Second-order bounds on the dipole moment μ_z of quartet VH⁺

VH⁺ has a bond of 1.64 Å, with z pointing from V to H. Ĥ is the Coulomb Hamiltonian of 5 electrons (18 more are frozen) in 7 orbitals: 6σ² 1δ¹ 3π² of Hartree–Fock (ROHF) in def2-TZVP, and the 3 virtual combinations closest to the MINAO space. Its rounded integrals define a finite-basis problem, not the continuum one. Energies are in Eh, with totals counted from E(ROHF) = −943.201 Eh. The spin-averaged Fock levels are 6σ −0.603 (69% on H), 1δ −0.355/−0.042, 3π −0.345 (100% on V), 7σ −0.176 (93% on V) and 8σ 0.026 (77% on V). Percentages are uncertified weights of orbitals on atoms and, below, of vectors in excitations i → a of the ROHF determinant (only the largest are listed).

ψ is the lowest of 60 ⁴A₂ states (in C₂v), and A is the dipole moment μ_z, Σqz over all charges q, about the centre of nuclear charge (in D). Operators are projected on these states. Enclose ⟨A⟩ in ψ with a width quadratic in the error of the trial states φ: Ritz vectors in the Hartree–Fock determinant's Krylov spaces. A sharp floor under the second level may be used. Bounds are rounded outwards. Widths are taken from the printed bounds; other table entries, intermediate steps and diagnostics use unrounded values.

As exceptions, shares of the width and ratios quoted in the text come from the printed numbers. The bound s on the sine of φ's angle to ψ is rounded up.

The one-electron matrix of A has the rounded eigenvalues −7.14, 0.31, 0.33, 0.35, 0.41 (×2), 1.79, and the frozen electrons add 6.10. Filling the unrounded ones from either end with 4 up spins and 1 down spin gives A₋ = −7.2 ≤ A ≤ A₊ = 10.9. The second ⁴A₂ level (42% 3π² → 1δ 8σ), rounded down, is β = 0.020. A verified Cholesky factorization of Ĥ − β plus a rank-one term proves that only ψ lies below it (this step needs the whole matrix, and is not timed below). Let E and a be the means in φ, r = (Ĥ − E)φ, σ = ‖r‖ and f = (A − a)φ. By Temple and Eckart, the sine of φ's angle to ψ is at most s = σ/√(σ² + (β − E)²).

For x ⊥ φ, subtracting [Ĥ, |x⟩⟨φ| − |φ⟩⟨x|] from A leaves ⟨A⟩ unchanged since ψ is an eigenstate (the hypervirial theorem). In φ, the mean becomes a′ = a − 2⟨r, x⟩ and the spread ρ = ‖f − Kx‖, where K is Ĥ − E projected off φ. Splitting ψ along and across φ then puts ⟨A⟩ between a′ ∓ 2sρ + s²(A∓ − a′ ∓ 2σ‖x‖), and solving Kx ≈ f removes the term linear in s.

Krylov 4 has E = −0.0110 and σ = 0.003018, so s = 0.003018/√(0.003018² + 0.0310²) ≈ 0.0969. It has a = −3.781, ‖f‖ = 4.344 and ⟨r, f⟩ = 0.00684. On f, K has mean 0.36240 and root mean square 0.36596, so the best multiple is x = (0.36240/0.36596²) f = 2.71 f, with ρ = 4.344×√(1 − (0.36240/0.36596)²) ≈ 0.604. With x minimizing ρ among m vectors f, Kf, …:
m | ms | ρ | ‖x‖ | a′ | 2sρ | lower | upper
0 | – | 4.34 | 0 | −3.781 | 0.842 | −4.7 | −2.8
1 | 0.3 | 0.604 | 11.8 | −3.818 | 0.117 | −3.97 | −3.56
2 | 0.5 | 0.280 | 12.1 | −3.818 | 0.0542 | −3.91 | −3.62
4 | 0.9 | 0.0456 | 12.3 | −3.816 | 0.00883 | −3.86 | −3.66
8 | 1 | 0.000837 | 12.3 | −3.816 | 0.000162 | −3.85 | −3.67
16 | 2 | 3.37×10⁻⁷ | 12.3 | −3.816 | 6.54×10⁻⁸ | −3.85 | −3.67

At m = 4 the bounds are −3.816 − 0.00883 − 0.00939×(3.38 + 0.074) and −3.816 + 0.00883 + 0.00939×(14.72 + 0.074). The two terms in ρ are then 8.8% of the width, against 89% at m = 0. The last x is 68% 6σ → 8σ and 23% 6σ → 7σ, and its largest contributions to a′ − a are −0.018 (6σ → 7σ), −0.015 (6σ → 8σ) and −0.0026 (6σ² → 7σ²).

Diagonalization gives −3.815, from which these errors are counted. Each row uses the first m within 15% of its best width (before clipping to A's range), and the last column divides its width by 0.528, the distance from ROHF's −4.343 to the uncertified true −3.815 (A₋ or A₊ marks a bound no better than that):
φ | dimension | σ | s | error of a | of the last a′ | width at m = 0 | m used | lower | upper | relative width
ROHF | 1 | 0.0873 | 0.975 | −0.53 | −0.14 | 18 | 2 | A₋ | A₊ | 34
Krylov 2 | 2 | 0.0258 | 0.660 | −0.39 | −0.024 | 15 | 1 | −6.1 | 3.3 | 18
Krylov 4 | 4 | 0.00302 | 0.0969 | 0.035 | −0.0010 | 1.9 | 4 | −3.86 | −3.66 | 0.38
Krylov 6 | 6 | 0.000972 | 0.0313 | −0.0058 | −9.1×10⁻⁵ | 0.57 | 8 | −3.819 | −3.800 | 0.036

From Krylov 2 to Krylov 6, s falls 21-fold, the plain width 26-fold and the corrected one 490-fold. The ROHF value, −4.3426, is first excluded by Krylov 4, and Krylov 6 proves that correlation in this space raises ⟨A⟩ by 0.523 to 0.543 D. ⟨A⟩ is negative, as Krylov 4 is the first to prove. Of the uncertified shift, 0.528, changes of occupation (chiefly 6σ −0.034, 7σ +0.007 and 8σ +0.026) supply 0.200. The other 0.328 is off-diagonal, A_pq times the density matrix, with its largest term from 6σ–8σ (2×2.82×0.0583 ≈ 0.33).

Changing V–H from 1.64 Å, with new orbitals, Krylov 6 gives:
V–H | ROHF | range | s | m | ρ | a′ | lower | upper
1.40 Å | −3.73 | [−6.6, 10.6] | 0.029 | 8 | 0.00055 | −3.256 | −3.259 | −3.244
1.80 Å | −4.63 | [−7.8, 11] | 0.025 | 8 | 0.0036 | −3.999 | −4.002 | −3.990
2.00 Å | −4.88 | [−8.5, 11] | 0.057 | 8 | 0.0073 | −4.046 | −4.062 | −3.997

So ⟨A⟩ falls at each step up to 1.80 Å.